Cutting a C₁₂H₁₂ hydrocarbon with one hexagon into fragments: lower bounds in the Hubbard model

The molecule is C₁₂H₁₂, with the SMILES C=CC=C1C=CC=CC1=CC=C. Its 12 carbons, numbered in that order, have one π orbital each, and the 12 bonds are 1–2–…–12 and 4–9. The Hamiltonian is H = −t Σ hᵢⱼ + U Σ nᵢ↑nᵢ↓, where hᵢⱼ = Σσ (c†ᵢσ cⱼσ + h.c.) hops along a bond. Here t = 1 and U = 12, so energies are in units of t.

We bound E₀, the lowest energy of this finite lattice model with 12 π electrons, using interacting pieces of at most six atoms.

Bounds are rounded outwards (lower ones down, upper ones up). Gaps and percentages come from the printed numbers.

From above, the best determinant found, which breaks spin symmetry with |n↑ − n↓| up to 0.99, gives −1.983 and a Lanczos vector of spin 0 over 853,776 determinants gives E₀ ≤ −2.700, with a hopping energy of −5.27. For a lower bound, put xᵢ = nᵢ − 1 and qᵢ = xᵢ²/2. Since Σxᵢ = 0, the on-site terms equal 12Σqᵢ. If H is cut into pieces, E₀ is at least the sum of their lowest eigenvalues, each taken over all electron numbers N and spins S (Anderson's bound).

Start with the hexagons with linking pieces. A linking piece is a bond that those rings miss, with its neighbours if that makes at most six. Each term is shared equally among those of the five pieces that contain it. Like pieces share a row.

piece | how many | N, S | energy ≥
−h₁₂ − (1/2)(h₂₃ + h₃₄) + 12q₁ + 6(q₂ + q₃) + 3q₄ | 2 | 4, 0 | −0.6859
−(1/2)(h₂₃ + h₃₄ + h₄₅) − (1/3)h₄₉ + 6(q₂ + q₃ + q₅) + 3(q₄ + q₉) | 2 | 5, 1/2 | −0.5112
−(1/2)(h₄₅ + h₈₉) − (1/3)h₄₉ − (h₅₆ + h₆₇ + h₇₈) + 3(q₄ + q₉) + 6(q₅ + q₈) + 12(q₆ + q₇) | 1 | 6, 0 | −1.2722

So E₀ ≥ −2×0.6859 − 2×0.5112 − 1.2722 = −3.6664. The pieces' ground states disagree: ⟨h₃₄⟩ is 0.42 in {2, 3, 4, 5, 9} but 0.80 in {1, 2, 3, 4} (the symmetry-averaged trial state has 0.47), and ⟨q₄⟩ is 0.012 in {4, 8, 9, 10, 11} but 0.039 in {2, 3, 4, 5, 9} (the trial state has 0.024). Moving a little of a term to the piece where it contributes the higher energy raises the sum.

The next table tunes the shares, then adds a free-electron piece that spans the whole graph (its minimum is −Σ|one-electron levels|), and then lets overlapping pieces trade terms Sᵢ·Sⱼ, xᵢxⱼ and longer hops that cancel in the sum. A piece that lies inside a larger one is dropped.

pieces | how many | atoms in each | equal | tuned | free piece | trades | gap/hopping energy | seconds
bonds | 12 | 2 | −7.512 | −7.267 | −7.267 | −7.267 | 87% | 1.0
stars (an atom and its neighbours) | 10 | 3–4 | −4.243 | −3.184 | −3.184 | −3.128 | 8.1% | 2.1
connected triples | 14 | 3 | −4.469 | −3.563 | −3.563 | −3.504 | 15% | 2.4
hexagons with linking pieces | 5 | 4–6 | −3.667 | −2.894 | −2.894 | −2.822 | 2.3% | 9.8
connected sets of four | 19 | 4 | −4.485 | −3.020 | −3.020 | −2.931 | 4.4% | 10
bonds with all their neighbours | 10 | 4–6 | −4.019 | −2.943 | −2.943 | −2.871 | 3.2% | 17

For the hexagons with linking pieces, the three steps remove 80%, 0% and 7% of the equal shares' gap.

Here is a whole certificate on the hexagons with linking pieces, with the shares from the column “trades” rounded. One piece is left with no terms. Copies are images under the symmetry (1↔12, 2↔11, 3↔10, 4↔9, 5↔8, 6↔7). A piece's slack is its mean in the symmetry-averaged trial state less its bound.

piece | copies | N, S | energy ≥ | slack
−h₁₂ − 0.9h₂₃ − 0.5h₃₄ + 12q₁ + 11.94q₂ + 6.44q₃ + 0.08q₄ − 1.56x₂x₃ − 1.58x₂x₄ − 2.66x₃x₄ − 0.04S₂·S₃ − 0.06S₂·S₄ − 0.19S₃·S₄ | 2 | 4, 0 | −0.495 | 0.009
−0.1h₂₃ − 0.5(h₃₄ + h₄₉) − 0.29h₄₅ + 0.06q₂ + 5.56q₃ + 11.75q₄ + 0.44q₅ + 0.13q₉ + 1.56x₂x₃ + 1.58x₂x₄ + 2.66x₃x₄ + 2.48x₄x₅ + 0.01x₄x₉ − 0.33x₅x₉ + 0.04(S₂·S₃ + S₄·S₉) + 0.06S₂·S₄ + 0.19S₃·S₄ + 0.13S₄·S₅ + 0.09S₅·S₉ | 2 | 5, 1/2 | −0.445 | 0.045
−0.71(h₄₅ + h₈₉) − (h₅₆ + h₆₇ + h₇₈) + 0.04(q₄ + q₉) + 11.56(q₅ + q₈) + 12(q₆ + q₇) − 2.48(x₄x₅ + x₈x₉) + 0.33(x₄x₈ + x₅x₉) − 0.02x₄x₉ − 0.13(S₄·S₅ + S₈·S₉) − 0.09(S₄·S₈ + S₅·S₉) − 0.08S₄·S₉ | 1 | 5, 1/2 or 7, 1/2 | −0.949 | 0.021

So E₀ ≥ −2×0.495 − 2×0.445 − 0.949 = −2.829. The slacks of all copies add up to 0.129, which is this certificate's gap, and 70% of that lies in the piece on {2, 3, 4, 5, 9} and its image. The best entry in the table of all the cuts gives −2.822 ≤ E₀ ≤ −2.700.